Building the Kantorovich potential of four electrons on 10 sites of a triangular lattice

A finite lattice model has four electrons, at most one per site. Along two unit vectors at 60°, the sites are A (0,0), B (1,0), C (2,0), D (1,1), E (2,1), F (0,2), G (1,2), H (2,2), J (0,3), K (1,4):

  A B C
     D E
    F G H
     J
        K

The Coulomb pair energy 60/r is rounded to w = 60, 35, 30, 23, 20, 17, 17, 15, 13 at squared distances r² = 1, 3, 4, 7, 9, 12, 13, 16, 21. The mean occupations are ρ = A 0.15, B 0.2, C 0.3, D 0.3, E 0.4, F 0.35, G 0.45, H 0.55, J 0.45, K 0.85. A plan is a mixture of configurations (lists of occupied sites) with these means, and V is the least mean repulsion of any plan. No quantum state with these occupations has less.

The pair energies are
   B  C  D  E  F  G  H  J  K
A 60 30 35 23 30 23 17 20 13
B    60 60 35 35 30 23 23 15
C       60 60 30 35 30 23 17
D          60 60 60 35 35 20
E             35 60 60 30 23
F                60 30 60 23
G                   60 60 30
H                      35 35
J                         35

Given any potential u on the sites, call a configuration's repulsion minus its sum of u its net energy. If c is the lowest of the 210 net energies, averaging gives V ≥ c + Σ u_i ρ_i. Start from the Hartree potential Σ_{j≠i} w_ij ρ_j, rounded: u = A 91, B 121, C 126, D 159, E 152, F 143, G 168, H 134, J 134, K 82. The lowest is ADHJ, with c = 177 − 91 − 159 − 134 − 134 = −341, so V ≥ −341 + 513.5 = 172.5.

If every lowest configuration has at most k electrons in a set S, but ρ(S) > k, raising u on S by δ gains δ(ρ(S) − k), until a fuller configuration ties. Each step scans many sets for an S with a large gain. It lists the configurations that are lowest, then one that ties with them soonest and its present net energy. A site written twice counts double, and is raised by 2δ.
1. S = GHK has ρ = 1.85 but gets 1 from ADHJ. BEGK has 2 there, at 193 − 121 − 152 − 168 − 82 = −330, so δ = 11. Now u = (91, 121, 126, 159, 152, 143, 179, 145, 134, 93), c = −352, V ≥ 181.85.
2. S = DEFGHJK has ρ = 3.35 but gets 3 from ADHJ, BEGK. DFHK has 4 there, at 203 − 159 − 143 − 145 − 93 = −337, so δ = 15. Now u = (91, 121, 126, 174, 167, 158, 194, 160, 149, 108), c = −397, V ≥ 187.1.
3. S = ACEHK has ρ = 2.25 but gets 2 from ADHJ, BEGK, DFHK. AEGK has 3 there, at 172 − 91 − 167 − 194 − 108 = −388, so δ = 9. Now u = (100, 121, 135, 174, 176, 158, 194, 169, 149, 117), c = −415, V ≥ 189.35.
4. S = CGJ has ρ = 1.2 but gets at most 1 from ADHJ, AEGK, BEGK, DFHK. CFGH has 2 there, at 245 − 135 − 158 − 194 − 169 = −411, so δ = 4. Now u = (100, 121, 139, 174, 176, 158, 198, 169, 153, 117), c = −419, V ≥ 190.15.
5. S = FJK has ρ = 1.65 but gets 1 from ADHJ, AEGK, BEGK, CFGH. CFHK has 2 there, at 165 − 139 − 158 − 169 − 117 = −418, so δ = 1. Now u = (100, 121, 139, 174, 176, 159, 198, 169, 154, 118), c = −420, V ≥ 190.8.
6. S = CEJ has ρ = 1.15 but gets 1 from ADHJ, AEGK, BEGK, CFGH, CFHK, DHJK, EFGK. DEJK has 2 there, at 203 − 174 − 176 − 154 − 118 = −419, so δ = 1. Now u = (100, 121, 140, 174, 177, 159, 198, 169, 155, 118), c = −421, V ≥ 190.95.
7. S = CGJK has ρ = 2.05 but gets at most 2 from ADHJ, AEGK, BEGK, CFGH, CFHK, DEJK, DHJK, EFGK. CFGK has 3 there, at 195 − 140 − 159 − 198 − 118 = −420, so δ = 1. Now u = (100, 121, 141, 174, 177, 159, 199, 169, 156, 119), c = −423, V ≥ 191.
8. S = ABFJ has ρ = 1.15 but gets 1 from AEGK, BEGK, CFGH, CFGK, CFHK, DEJK, DHJK, EFGK. ADHJ has 2 there, at 177 − 100 − 174 − 169 − 156 = −422, so δ = 1. Now u = (101, 122, 141, 174, 177, 160, 199, 169, 157, 119), c = −424, V ≥ 191.15.
9. S = ABCEFGHJJK has ρ = 4.15 but gets 4 from ADHJ, AEGK, BEGK, CFGH, CFGK, CFHK, DEJK, DHJK, EFGK. CGHJ has 5 there, at 243 − 141 − 199 − 169 − 157 = −423, so δ = 1. Now u = (102, 123, 142, 174, 178, 161, 200, 170, 159, 120), c = −428, V ≥ 191.3.

No set is short now, yet the lowest configurations still can't be mixed into ρ. Maximizing over all potentials at once, a linear program, gives u = (106, 127, 142, 170, 178, 165, 200, 170, 167, 124), c = −436 and V ≥ 191.9. Its lowest configurations do yield a plan, which attains that bound:
probability | configuration | repulsion | sum of u
0.3 | DHJK | 35 + 35 + 20 + 35 + 35 + 35 = 195 | 631
0.2 | CFGK | 30 + 35 + 17 + 60 + 23 + 30 = 195 | 631
0.15 | AEGK | 23 + 23 + 13 + 60 + 23 + 30 = 172 | 608
0.15 | BEHJ | 35 + 23 + 23 + 60 + 30 + 35 = 206 | 642
0.1 | CFHK | 30 + 30 + 17 + 30 + 23 + 35 = 165 | 601
0.05 | BEGK | 35 + 30 + 15 + 60 + 23 + 30 = 193 | 629
0.05 | EFGK | 35 + 60 + 23 + 60 + 23 + 30 = 231 | 667
Hence V = 0.3·195 + 0.2·195 + 0.15·172 + 0.15·206 + 0.1·165 + 0.05·193 + 0.05·231 = 191.9, which is 64.63 below the mean field, Σ_{i<j} w_ij ρ_i ρ_j ≈ 256.53. Relative to that 64.63, the gap was 30% initially, 7.4% after step 2, 1.7% after step 5, 1.4% after step 7 and 0.93% after step 9.

An error in the potential leaves the bound valid, at this price:
change | a lowest configuration | change in c | change in Σ u_i ρ_i | loss
u_K + 5 | AEGK | −5 | 4.25 | 0.75
u_K − 5 | ADHJ | 0 | −4.25 | 4.25
u_G + 5 | AEGK | −5 | 2.25 | 2.75
u_G − 5 | ADHJ | 0 | −2.25 | 2.25
u_E + 5 | AEGK | −5 | 2 | 3
u_E − 5 | ADHJ | 0 | −2 | 2
u_C + 5 | CFGK | −5 | 1.5 | 3.5
u_C − 5 | ADHJ | 0 | −1.5 | 1.5